Bounds on the magnetization curve of the spin-1/2 Heisenberg antiferromagnet on the rhombohedral lattice, J = (1/3, 1)

Spins 1/2 sit on the infinite rhombohedral lattice (triangular layers in ABC stacking). Its 3D cell has one site (A), and A(1,−1,0) is A shifted by (1,−1,0) cells. Each cell's six bonds form two symmetry classes:
class 1, J₁ = 1/3: A–A(1,−1,0), A–A(1,0,1), A–A(0,1,1) (in a layer, making sheets)
class 2, J₂ = 1: A–A(1,0,0), A–A(0,1,0), A–A(0,0,1) (between layers, making a connected net)
H = Σ J Sᵢ·Sⱼ − h Σ Sᶻᵢ counts each bond once, with ħ = 1. Bound the ground-state energy per site e at every h ≥ 0, and the field h* at which all spins become polarized.

Decimal bounds and ranges are rounded outwards (lower ends down, upper ends up). Gaps come from the rounded bounds.

Let c₁, c₂ be the mean of ⟨S·S⟩ over each class, and m that of ⟨Sᶻ⟩. Then e = c₁ + 3c₂ − hm. A piece with total spin T has Tᶻ ≤ T, so any rising line under its levels, plotted against T, is an operator inequality in Tᶻ. Averaged over the piece's symmetry copies, it holds for these means in any state. S₁, S₂, … are a piece's spins as listed, and a sum of spins shares its letter with its quantum number.

The bond A–A(1,−1,0) has levels −3/4, 1/4 at T = 0, 1, so c₁ ≥ max[−3/4, 2m − 3/4].
The bond A–A(1,0,0) likewise gives c₂ ≥ max[−3/4, 2m − 3/4].
(a) On the triangle {A, A(1,0,0), A(0,0,−1)}, T = S₁+S₂+S₃ gives S₁·S₂ + S₁·S₃ + S₂·S₃ = (1/2)T(T+1) − 9/8. Its lowest level for each T is −3/4, 3/4 at T = 1/2, 3/2, and Tᶻ averages to 3m. So
  c₁ + 2c₂ ≥ max[−3/4, (9/2)m − 3/2].
(b) On the 5-site piece {A, A(1,−1,0), A(0,−1,0), A(1,0,0), A(1,0,1)}, K = S₁+S₂, L = S₄+S₅, M = S₃+L and T = K+M give 2K·M + 3S₄·S₅ = T(T+1) − M(M+1) + (3/2)L(L+1) − K(K+1) − 9/4. Its lowest level for each T is −17/4, −5/4, 15/4 at T = 1/2, 3/2, 5/2, and Tᶻ averages to 5m. So
  4c₁ + 11c₂ ≥ max[−17/4, 15m − 23/4, 25m − 35/4].
(c) On the bow tie {A, A(1,0,0), A(0,1,0), A(−1,0,0), A(0,−1,0)}, K = S₂+S₃, L = S₄+S₅, M = K+L and T = S₁+M give 2S₁·M + S₄·S₅ + S₂·S₃ = T(T+1) − M(M+1) + (1/2)L(L+1) + (1/2)K(K+1) − 9/4. Its lowest level for each T is −5/2, −5/2, 5/2 at T = 1/2, 3/2, 5/2, and Tᶻ averages to 5m. So
  2c₁ + 8c₂ ≥ max[−5/2, 25m − 10].

Minimizing e under these, with c₁ ≤ 1/4, c₂ ≤ 1/4 and |m| ≤ 1/2, gives a broken line:
h | optimal c₁, c₂ | optimal m | e ≥
0 to 3 | −1/4, −1/4 | 2/15 | −1 − (2/15)h
3 to 45/11 | 1/4, −3/8 | 7/40 | −7/8 − (7/40)h
45/11 to 17/4 | 1/4, −9/28 | 3/14 | −5/7 − (3/14)h
17/4 to 13/2 | 5/36, −7/36 | 5/18 | −4/9 − (5/18)h
above 13/2 | 1/4, 1/4 | 1/2 | 1 − (1/2)h
As e is concave in h, and its slope is at least −1/2, only the corners need proof, each by a positive combination of the inequalities:
  h = 0: e = (1/2)(c₁ + 2c₂) + (1/2)(c₁ + 4c₂) ≥ −3/8 − 5/8 = −1
  h = 3: e = (1/5)(4c₁ + 11c₂ − 15m) + (1/5)(c₁ + 4c₂) ≥ −23/20 − 1/4 = −7/5
  h = 45/11: e = (1/11)(−c₁) + (3/11)(4c₁ + 11c₂ − 15m) ≥ −1/44 − 69/44 = −35/22
  h = 17/4: e = (1/4)(c₂ − 2m) + (1/4)(4c₁ + 11c₂ − 15m) ≥ −3/16 − 23/16 = −13/8
  h = 13/2: e = (c₂ − 2m) + (1/2)(2c₁ + 4c₂ − 9m) ≥ −3/4 − 3/2 = −9/4

Trial states give upper bounds. In the cone state the spins have an azimuth advancing by 180°, 180° and 180° per cell along the axes, and one polar angle θ. So e ≤ −(1/2) sin²θ + cos²θ − (1/2)h cos θ, which is least at cos θ = (1/6)h, up to 1.
State 1 has all spins up: c₁ = 1/4, c₂ = 1/4 and m = 1/2, so e ≤ 1 − (1/2)h.

The pieces are added one at a time below. Gaps are relative to 0.500, the size of the trial energy at h = 0. The last column is what the inequalities allow once e is at most the trial energy, before that is rounded.
h | e ≥ from bonds | with (a) | with (b) | with (c) | e ≤ | gap | m over its saturated value
0 | −3.000 | −1.250 | −1.182 | −1.000 | −0.500 (cone) | 100% | ≤ 0.53
1 | −3.000 | −1.375 | −1.282 | −1.134 | −0.541 (cone) | 119% | ≤ 0.63
2 | −3.000 | −1.500 | −1.382 | −1.267 | −0.666 (cone) | 120% | ≤ 0.71
3 | −3.000 | −1.667 | −1.482 | −1.400 | −0.875 (cone) | 105% | ≤ 0.79
4 | −3.000 | −1.834 | −1.582 | −1.575 | −1.166 (cone) | 82% | 0.08 to 0.87
5 | −3.000 | −2.000 | −1.834 | −1.834 | −1.541 (cone) | 59% | 0.21 to 0.95
6 | −3.000 | −2.167 | −2.112 | −2.112 | −2.000 (state 1) | 22% | 0.42 to 1.00

Above h = 13/2 the lower bound equals the polarized state's energy, so h* ≤ 13/2. The cone is lower than that state up to h = 6. So 6.000 ≤ h* ≤ 6.500.